The minimal polynomial of five Pauli strings on three qubits

Each site has a spin ½ with Pauli matrices X, Y, Z, and a string is a product of these. Without writing a matrix, find the lowest eigenvalue E₀ of
  (a) H = −2X₂ − 2Y₁X₂ − Z₂Z₃ − 2X₁X₂X₃ + 2Z₁Z₂Z₃
  (b) H = −2X₂ − Y₁X₂ − 2Z₂Z₃ − 3X₁X₂X₃ − 2Z₁Z₂Z₃
  (c) H = −2X₂ + Y₁X₂ + Z₂Z₃ − X₁X₂X₃ − 2Z₁Z₂Z₃

Bounds are rounded outwards (lower ones down, upper ones up). Percentages come from the rounded numbers as printed, and are rounded up.

(a) In H², only commuting pairs leave cross terms:
  2(−2X₂)(−2Y₁X₂) = 8Y₁
  2(−2X₂)(−2X₁X₂X₃) = 8X₁X₃
  2(−2Y₁X₂)(2Z₁Z₂Z₃) = −8X₁Y₂Z₃
  2(−Z₂Z₃)(−2X₁X₂X₃) = −4X₁Y₂Y₃
  2(−Z₂Z₃)(2Z₁Z₂Z₃) = −4Z₁
Multiplying on,
  H² = 17 + 8Y₁ + 8X₁X₃ − 8X₁Y₂Z₃ − 4X₁Y₂Y₃ − 4Z₁
  H³ = −66X₂ − 66Y₁X₂ − 33Z₂Z₃ − 54X₁X₂X₃ + 54Z₁Z₂Z₃ − 8Y₁Z₂Z₃ − 16Y₁Z₂Y₃ + 16Z₂Y₃ + 8Z₁Z₂Y₃ + 8Z₁X₂
  H⁴ = 513 + 272Y₁ + 272X₁X₃ − 272X₁Y₂Z₃ − 136X₁Y₂Y₃ − 136Z₁

Try H⁴ = a + bH + cH² + dH³. Four of the coefficients require
  Y₁: 8c = 272
  Y₁Z₂Z₃: −8d = 0
  constant: a + 17c = 513
  X₂: −2b − 66d = 0
The only solution is a = −65, b = 0, c = 34, d = 0, and it fits every string. No lower degree works, so the eigenvalues are exactly the roots of x⁴ − 34x² + 65. The largest x² is 17 + 4√14 ≈ 31.9666, so E₀ = −√(17 + 4√14).

For comparison, take the state (unnormalized, with Z = 1 on ↑):
  −3i|↑↑↑⟩ − |↑↑↓⟩ − 5i|↑↓↑⟩ + |↑↓↓⟩ + 6|↓↑↑⟩ − 2i|↓↑↓⟩ + 2|↓↓↑⟩ − 5i|↓↓↓⟩ on sites 1, 2 and 3, with ⟨X₂⟩ = 24/35, ⟨Y₁X₂⟩ = 26/35, ⟨Z₂Z₃⟩ = 37/105, ⟨X₁X₂X₃⟩ = 58/105, ⟨Z₁Z₂Z₃⟩ = −23/35
This gives ⟨H⟩ = −2·(24/35) − 2·(26/35) − 37/105 − 2·(58/105) + 2·(−23/35) = −197/35 ≤ −5.6285. So −5.654 ≤ E₀ ≤ −5.6539, and that state misses at most 0.46% of E₀.

(b) The cross terms are
  2(−2X₂)(−Y₁X₂) = 4Y₁
  2(−2X₂)(−3X₁X₂X₃) = 12X₁X₃
  2(−Y₁X₂)(−2Z₁Z₂Z₃) = 4X₁Y₂Z₃
  2(−2Z₂Z₃)(−3X₁X₂X₃) = −12X₁Y₂Y₃
  2(−2Z₂Z₃)(−2Z₁Z₂Z₃) = 8Z₁
Multiplying on,
  H² = 22 + 4Y₁ + 12X₁X₃ + 4X₁Y₂Z₃ − 12X₁Y₂Y₃ + 8Z₁
  H³ = −84X₂ − 38Y₁X₂ − 96Z₂Z₃ − 114X₁X₂X₃ − 64Z₁Z₂Z₃ − 8Y₁Z₂Z₃ + 24Y₁Z₂Y₃ − 12Z₂Y₃ + 12Z₁Z₂Y₃ − 16Z₁X₂
  H⁴ = 868 + 176Y₁ + 528X₁X₃ + 176X₁Y₂Z₃ − 528X₁Y₂Y₃ + 352Z₁

Try H⁴ = a + bH + cH² + dH³. Four of the coefficients require
  Y₁: 4c = 176
  Y₁Z₂Z₃: −8d = 0
  constant: a + 22c = 868
  X₂: −2b − 84d = 0
The only solution is a = −100, b = 0, c = 44, d = 0, which fits every string and gives x⁴ − 44x² + 100 = (x² − 8x + 10)(x² + 8x + 10). The factor x² + 8x + 10 first vanishes at −4 − √6 ≈ −6.45 and x² − 8x + 10 first vanishes at 4 − √6 ≈ 1.55. The lowest root is −4 − √6 ≈ −6.4495.

Dividing out that root leaves q(x) = x³ + (−4 − √6)x² + (−22 + 8√6)x + 40 − 10√6, with q(E₀) = −192 − 128√6, and the projector on the lowest level is
  q(H)/q(E₀) = (1/4)[1 + (3/10 + 2√6/15)X₂ + (1/5 + √6/30)Y₁X₂ + (3/20 + 7√6/30)Z₂Z₃ + (3/5 + √6/10)X₁X₂X₃ + (11/20 − √6/30)Z₁Z₂Z₃ + (√6/12)Y₁ + (√6/4)X₁X₃ + (√6/12)X₁Y₂Z₃ − (√6/4)X₁Y₂Y₃ + (√6/6)Z₁ + (−1/10 + √6/15)Y₁Z₂Z₃ + (3/10 − √6/5)Y₁Z₂Y₃ + (−3/20 + √6/10)Z₂Y₃ + (3/20 − √6/10)Z₁Z₂Y₃ + (−1/5 + 2√6/15)Z₁X₂].
Its trace is 8·(1/4) = 2, the number of ground states, and each coefficient in the bracket is that string's mean over them. As a check, ⟨H⟩ = −2·(3/10 + 2√6/15) − 1/5 − √6/30 − 2·(3/20 + 7√6/30) − 3·(3/5 + √6/10) − 2·(11/20 − √6/30) = −4 − √6.

(c) The cross terms are
  2(−2X₂)(Y₁X₂) = −4Y₁
  2(−2X₂)(−X₁X₂X₃) = 4X₁X₃
  2(Y₁X₂)(−2Z₁Z₂Z₃) = −4X₁Y₂Z₃
  2(Z₂Z₃)(−X₁X₂X₃) = 2X₁Y₂Y₃
  2(Z₂Z₃)(−2Z₁Z₂Z₃) = −4Z₁
Multiplying on,
  H² = 11 − 4Y₁ + 4X₁X₃ − 4X₁Y₂Z₃ + 2X₁Y₂Y₃ − 4Z₁
  H³ = −30X₂ + 27Y₁X₂ + 21Z₂Z₃ − 21X₁X₂X₃ − 30Z₁Z₂Z₃ − 4Y₁Z₂Z₃ + 8Y₁Z₂Y₃ + 4Z₂Y₃ + 2Z₁Z₂Y₃ + 8Z₁X₂
  H⁴ = 189 − 88Y₁ + 88X₁X₃ − 88X₁Y₂Z₃ + 44X₁Y₂Y₃ − 88Z₁

Try H⁴ = a + bH + cH² + dH³. Four of the coefficients require
  Y₁: −4c = −88
  Y₁Z₂Z₃: −4d = 0
  constant: a + 11c = 189
  X₂: −2b − 30d = 0
The only solution is a = −53, b = 0, c = 22, d = 0, which fits every string and gives x⁴ − 22x² + 53. The largest x² is 11 + 2√17 ≈ 19.2462, so E₀ = −√(11 + 2√17).

For comparison, take the state:
  4i|↑↑↑⟩ + |↑↑↓⟩ + 3i|↑↓↑⟩ + 2|↓↑↑⟩ + 5i|↓↑↓⟩ + 7|↓↓↑⟩ + 2i|↓↓↓⟩ on sites 1, 2 and 3, with ⟨X₂⟩ = ⟨Z₁Z₂Z₃⟩ = 2/3, ⟨Y₁X₂⟩ = −16/27, ⟨Z₂Z₃⟩ = −5/9, ⟨X₁X₂X₃⟩ = 5/9
This gives ⟨H⟩ = −2·(2/3) − 16/27 − 5/9 − 5/9 − 2·(2/3) = −118/27 ≤ −4.3703. So −4.3871 ≤ E₀ ≤ −4.387, and that state misses at most 0.39% of E₀.